A moment bootstrap for the Hubbard model on a chain with pentagons and five sites per cell at n = 1

Spin-½ electrons move on an infinite one-dimensional lattice with sites A, B, C, D and E in each cell. Each cell's bonds, with the far end's cell offset in brackets, are of four types:
  α: A–B, A–C
  β: B–D, C–E
  γ: D–E
  δ: A–A(1)
Coordination numbers are 4 for A, and 2 for B, C, D and E.

  H = −Σ_bonds t T_ij + Σ_sites U d_i,

with T_ij = Σ_σ (c†_iσ c_jσ + h.c.), n_i = n_i↑ + n_i↓ and d_i = n_i↑ n_i↓. Here t = 1 and U = 8. There is n = 1 electron per site, and e is the ground-state energy per site. Which families of operators raise the lower bound on e most?

Bounds on e are rounded outwards (lower ones down, upper ones up). Gaps and percentages come from the rounded bounds.

For any operators O_a, the matrix ⟨O_a† O_b⟩ is positive semidefinite. The expectation values (moments) of a ground state averaged over the symmetries of H obey this. So the least energy of all symmetric moments that do, and that have the given density, is a lower bound, which a sum of squares certifies. Sites are named by position, so B1 is site B of cell 1. The equations of motion
  [c↑(A1), H] = −[c↑(A0) + c↑(B1) + c↑(C1) + c↑(A2)] + 8 n↓(A1) c↑(A1),
  [c↑(B0), H] = −[c↑(A0) + c↑(D0)] + 8 n↓(B0) c↑(B0),
  [c↑(D0), H] = −[c↑(B0) + c↑(E0)] + 8 n↓(D0) c↑(D0)
suggest which O to try.

Positive density matrices on single bonds, kept throughout, give e ≥ −1.1241. At that optimum the amplitudes g = ⟨c†_i↑ c_j↑⟩ around site A have Σg² = 4 × 0.384² ≈ 0.590, above Pauli's limit ⟨n↑⟩(1 − ⟨n↑⟩) = 0.500 × 0.500 ≈ 0.250. Operators are taken from windows: those of radius 0 to 4, counted in bonds, around the site D0 hold 1, 3, 5, 7 and 13 sites. Taking as O every c_i and c†_i in the largest window gives −0.9360. That optimum has Σg² = 2 × 0.273² + 2 × 0.211² ≈ 0.238. The site is empty, spin up, spin down or doubly occupied with probabilities 0.040, 0.460, 0.460 and 0.040, for which Cauchy–Schwarz allows 0.460(√0.040 + √0.040)² ≈ 0.074, so no state has these moments. Adding b_iσ = (2n_i,−σ − 1)c_iσ gives −0.4981. With windows of radius 0, 1, 2, 3 and 4 this bound is −1.1241, −0.8971, −0.6998, −0.5082 and −0.4981.

Upper bounds come from trial states. Uncorrelated sites, filled at random so as to minimize just the on-site terms, have energy 0. A Hartree–Fock state in a doubled cell (local spins up to 0.47, hardly any net spin) gives e ≤ −0.2697. Matrix-product states of bond dimension 16, 40 and 100 give e ≤ −0.3252, −0.3313 and −0.3323. A gap is the distance from a lower bound to −0.3323, relative to the energy 0.3323 gained over the uncorrelated sites.

Each round now tries every remaining family and keeps the best. One-site operators fill the window of radius 4, and the others that of radius 3, which has 7 bonds. Here a pair i, j is a bond; a triple i, j, k is any three connected sites; l is two bonds from i; ñ_i = n_i − 1; S is the spin. Adjoints and all spin components are included. The 3-site ρ is the density matrix of the sites A0 B0 C0, A0 B0 D0, B0 D0 E0, A0 B0 A1 and A0 A1 A2. A ground state also has ⟨[H, O]⟩ = 0, which is tried for number-conserving O of low degree whose equation needs no new moments. Trials above a size limit were skipped. Each entry is the rise of the rounded lower bound, in percent of the distance 0.1658 from −0.4981 to the upper bound, and 0 stands for anything under 0.05.
family | new moments at first | round 1 | round 2 | round 3 | round 4 | round 5 | round 6
{n_i, n_i², S_i, c†_i c_j} | 182 | 0 | 1.0 | 0.1 | 0.1 | 0.1 | 0.1
{c_i c_i, c_i c_j} | 60 | 0 | 0 | 0 | 0 | 0 | 0
ñ_i c_j | 127 | 11.5 | 0.4 | 0.3 | 0.2 | 0.2 | 0.2
S_i c_j | 144 | 46.9 | kept | kept | kept | kept | kept
c†_i c_j c_j | 124 | 2.7 | 0.2 | 0.2 | 0.2 | 0.3 | 0.4
S_i S_j | 24 | 0 | 0 | 0 | 0 | 0 | 0
S_i b_j | 144 | 35.6 | 7.1 | 6.2 | kept | kept | kept
ñ_i b_j | 127 | 9.3 | 0.2 | 0.2 | 0.3 | 0.2 | 0.2
c†_i c_j c_k | 695 | 8.1 | 7.0 | 3.6 | not tried | not tried | not tried
c_i c_j c_k | 144 | 0 | 0 | 0 | 0 | 0 | 0
c_i c_l | 43 | 0 | 0 | 0 | 0 | 0 | 0
S_i c_l | 218 | 13.0 | 14.4 | kept | kept | kept | kept
3-site ρ | 316 | 22.5 | 2.8 | 0.9 | 3.6 | kept | kept
⟨[H, O]⟩ = 0 | 0 | 0 | 0.2 | 0.7 | 1.1 | 1.1 | kept
Once S_i b_j is in, the gain from 3-site ρ grows from 0.9% to 3.6%. Most of what S_i b_j offered in round 1 is also supplied by S_i c_j. Most of what 3-site ρ offered in round 1 is also supplied by S_i c_j.

In the ladder each row adds to those above it. The last columns are some uncertified means at one optimum. Sums and limits use their unrounded values.
added | moments | largest matrix | seconds for this solve alone | lower bound | gap | T_ij on α | T_ij on β | T_ij on γ | S_i·S_j on α | S_i·S_j on γ | Σg² | its Cauchy–Schwarz limit
bonds only | 42 | 4 | <0.1 | −1.1241 | 238% | 1.536 | 1.536 | 1.536 | −0.615 | −0.615 | 0.590 | 0.148
c_i | 59 | 13 | <0.1 | −0.9360 | 182% | 1.091 | 1.091 | 1.091 | −0.689 | −0.689 | 0.238 | 0.074
b_i | 102 | 26 | <0.1 | −0.4981 | 50% | 0.686 | 0.774 | 0.759 | −0.531 | −0.590 | 0.107 | 0.113
S_i c_j | 246 | 40 | 0.2 | −0.4204 | 27% | 0.596 | 0.737 | 0.594 | −0.342 | −0.360 | 0.093 | 0.115
S_i c_l | 478 | 60 | 0.5 | −0.3965 | 19% | 0.547 | 0.735 | 0.543 | −0.266 | −0.291 | 0.087 | 0.113
S_i b_j | 744 | 74 | 1 | −0.3862 | 16% | 0.546 | 0.724 | 0.507 | −0.279 | −0.286 | 0.086 | 0.115
3-site ρ | 937 | 74 | 1 | −0.3803 | 14% | 0.508 | 0.728 | 0.504 | −0.246 | −0.273 | 0.084 | 0.114
⟨[H, O]⟩ = 0 | 937 | 74 | 2 | −0.3784 | 14% | 0.490 | 0.729 | 0.512 | −0.247 | −0.276 | 0.082 | 0.113
c†_i c_j c_j | 1111 | 88 | 2 | −0.3777 | 14% | 0.489 | 0.728 | 0.511 | −0.246 | −0.276 | 0.082 | 0.113
A spin with four neighbours has Σ_j S_i·S_j ≥ −1.5. In the row 'b_i', site A holds a spin with probability 0.870, which allows −1.305, yet the sum is −1.947. The later rows respect this to 0.01 at that site.

From the bound −0.3777 after round 6, leaving out c_i costs 0.0277; S_i c_j costs 0.0227; S_i c_l costs 0.0216; b_i costs 0.0207; S_i b_j costs 0.0131; 3-site ρ costs 0.0060; ⟨[H, O]⟩ = 0 costs 0.0021; c†_i c_j c_j costs 0.0007.

The gap 0.0454 of the best bound splits among the terms of H by the difference of their uncertified means:
term | coefficient per site | mean in the bound | in the best trial state | part of the gap
d_i on A | 1.6 | 0.0643 | 0.0599 | −0.007
d_i on B and C | 3.2 | 0.0369 | 0.0280 | −0.028
d_i on D and E | 3.2 | 0.0374 | 0.0351 | −0.007
T_ij on α bonds | −0.4 | 0.4886 | 0.6033 | −0.046
T_ij on β bonds | −0.4 | 0.7283 | 0.3423 | 0.154
T_ij on γ bonds | −0.2 | 0.5115 | 0.8343 | −0.065
T_ij on δ bonds | −0.2 | 0.6462 | 0.4245 | 0.044

Result: −0.3777 ≤ e ≤ −0.3323, a gap of 14%. The best mean-field energy found, −0.2697, is too high by 0.0626 to 0.1080.